Zero-point energy of ⁹Be⁶³Cu from local energies

The ²Σ⁺ state of ⁹Be⁶³Cu, not rotating and with electron spin ignored, is modelled in cm⁻¹ on the whole line by

H = −5.474 d²/dx² + V, V = 9230y² + 1600y³ + 400y⁴, y = 1 − e⁻ˣ < 1.

Here x = 1.6(r − 2.112) for a bond length r in Å, and the reduced mass 7.8832 u gives the kinetic coefficient K = 5.474. V was fitted to B3LYP/def2-TZVPP energies from 1.78 to 2.72 Å (rms error 3 cm⁻¹ about its unrounded minimum) and made to keep a single well outside that range; the rounded numbers define H.

Enclose the lowest eigenvalue E₀, and test the spectroscopic formulas for ⁹Be⁶³Cu against it. All claims are about this model, not about experiment.

Bounds, including any figure marked "at least", are rounded outwards (lower ones down, upper ones up). Slacks and percentages come from the printed numbers.

Expanding, V = 9230(x² − 0.8267x³ + 0.3666x⁴ + …). Perturbation theory then gives levels Y₀₀ + ωₑ(v + ½) − ωₑxₑ(v + ½)², with ωₑ = 2√(5.474·9230) = 449.555425, ωₑxₑ = 4.003222 and Dunham's constant Y₀₀ = −0.065636.

A Morse curve D(y − η)² has levels (2v + 1)√(KD)(1 − η) − K(v + ½)². With D = 7656 and η = −0.0034, V minus that curve is about −0.0885 − 52.06y + 1574y² + 1600y³ + 400y⁴, which is at least −0.52 (lowest at y = 0.016). So

E₀ ≥ √(5.474·7656)·1.0034 − 5.474/4 − 0.52 ≥ 203.5.

For A = d/dx + W(y), H = K A†A + U with U = V − KW² + K(1 − y)dW/dy, so E₀ ≥ min U. A linear W repeats the Morse comparison. A term wy² in W would cancel the 1600y³ at w ≈ 3.56, and keeps U bounded below for |w| < √(400/5.474) = 8.55. Take

W = −0.4133 + 41.03y + 3.553y²,
U ≈ 223.6632 − 0.04709y − 8.087y² + 4.005y³ + 330.9y⁴.

U has minima 223.6134 at y = −0.114 and 223.6138 at y = 0.108, so E₀ ≥ 223.613. That removes 99.5% of the Morse bound's slack. It is still 0.099 under the best upper bound below, 223.711928. In an uncertified grid solution the discarded K⟨A†A⟩ accounts for 0.00013 cm⁻¹, and the rest is the mean of U above the bound.

From above, take φ = exp(−40.63x − 41e⁻ˣ). Integrating by parts, 82⟨yⁿ⁺¹⟩ = (0.74 − n)⟨yⁿ⟩ + n⟨yⁿ⁻¹⟩, so ⟨y⟩ = 0.009024, ⟨y²⟩ = 0.01216651, ⟨y³⟩ = 3.32×10⁻⁵ and ⟨y⁴⟩ = 0.0004442. The kinetic energy is 5.474·40.63/2, and

E₀ ≤ ⟨H⟩ ≈ 111.2043 + 112.2969 + 0.0531 + 0.1777, at most 223.732.

The local energy Hφ/φ ≈ 223.68 − 58.35y + 28.21y² + 1600y³ + 400y⁴ has variance σ² = 26.750. Also V ≥ 7700(y + 0.01)² − 5, which puts E₁ above 604.7. Temple's inequality, E₀ ≥ ⟨H⟩ − σ²/(E₁ − ⟨H⟩), then lowers ⟨H⟩ by 26.750/(604.7 − 223.732) ≈ 0.0702, to E₀ ≥ 223.661.

Now multiply φ by a polynomial F(y). Any positive ψ gives Barta's bound E₀ ≥ min Hψ/ψ, which is the factorization with W = −ψ′/ψ; a linear program chooses F for it. Temple's bound uses the F of lowest energy (Ritz's). Each slack is the distance below 223.711928, relative to the anharmonic shift |E₀ − ωₑ/2| = 1.07.

degree ≤ | Barta | slack | Temple | slack | Ritz (upper) | time
0 | −10149.3 | 969000% | 223.661 | 4.8% | 223.732 | 200 ms
2 | −3996.6 | 394000% | 223.663 | 4.6% | 223.732 | 400 ms
4 | −501.5 | 67800% | 223.71168 | 0.023% | 223.711972 | 400 ms
6 | 223.56 | 14% | 223.711926 | 0.00019% | 223.711928 | 600 ms
8 | 223.7101 | 0.17% | 223.711927 | 9.3×10⁻⁵% | 223.711928 | 1.6 s

Barta's certificate for degree ≤ 6 is F = 1 + 0.0447y + 0.01y² − 1.193y³ − 0.903y⁴ + 0.2977y⁵ + 1.216y⁶. Its local energy dips to 223.790 at y = −2.749, 223.570 at y = −0.433, 223.564 at y = −0.076 and 223.566 at y = 0.131, while φ has an rms width of 0.11 in y. Sturm's theorem shows that neither F nor (H − 223.56)(Fφ)/φ has a root with y ≤ 1.

Barta's bound passes Temple's for φ alone at degree 8. For ⁹Be⁶³Cu the best enclosure is 223.711927 ≤ E₀ ≤ 223.711928 cm⁻¹. Hence ωₑ/2 = 224.78 is too high by at least 1.0, ωₑ/2 − ωₑxₑ/4 = 223.7769 is too high by at least 0.064 and ωₑ/2 − ωₑxₑ/4 + Y₀₀ = 223.711271 is too low by at least 0.00065.

Gaps and ratios use the printed bounds unless stated. Intermediate decimals and uncertified values are each rounded from full precision. The final lower bound is the table's at degree 8, and the worked certificates are lower rungs.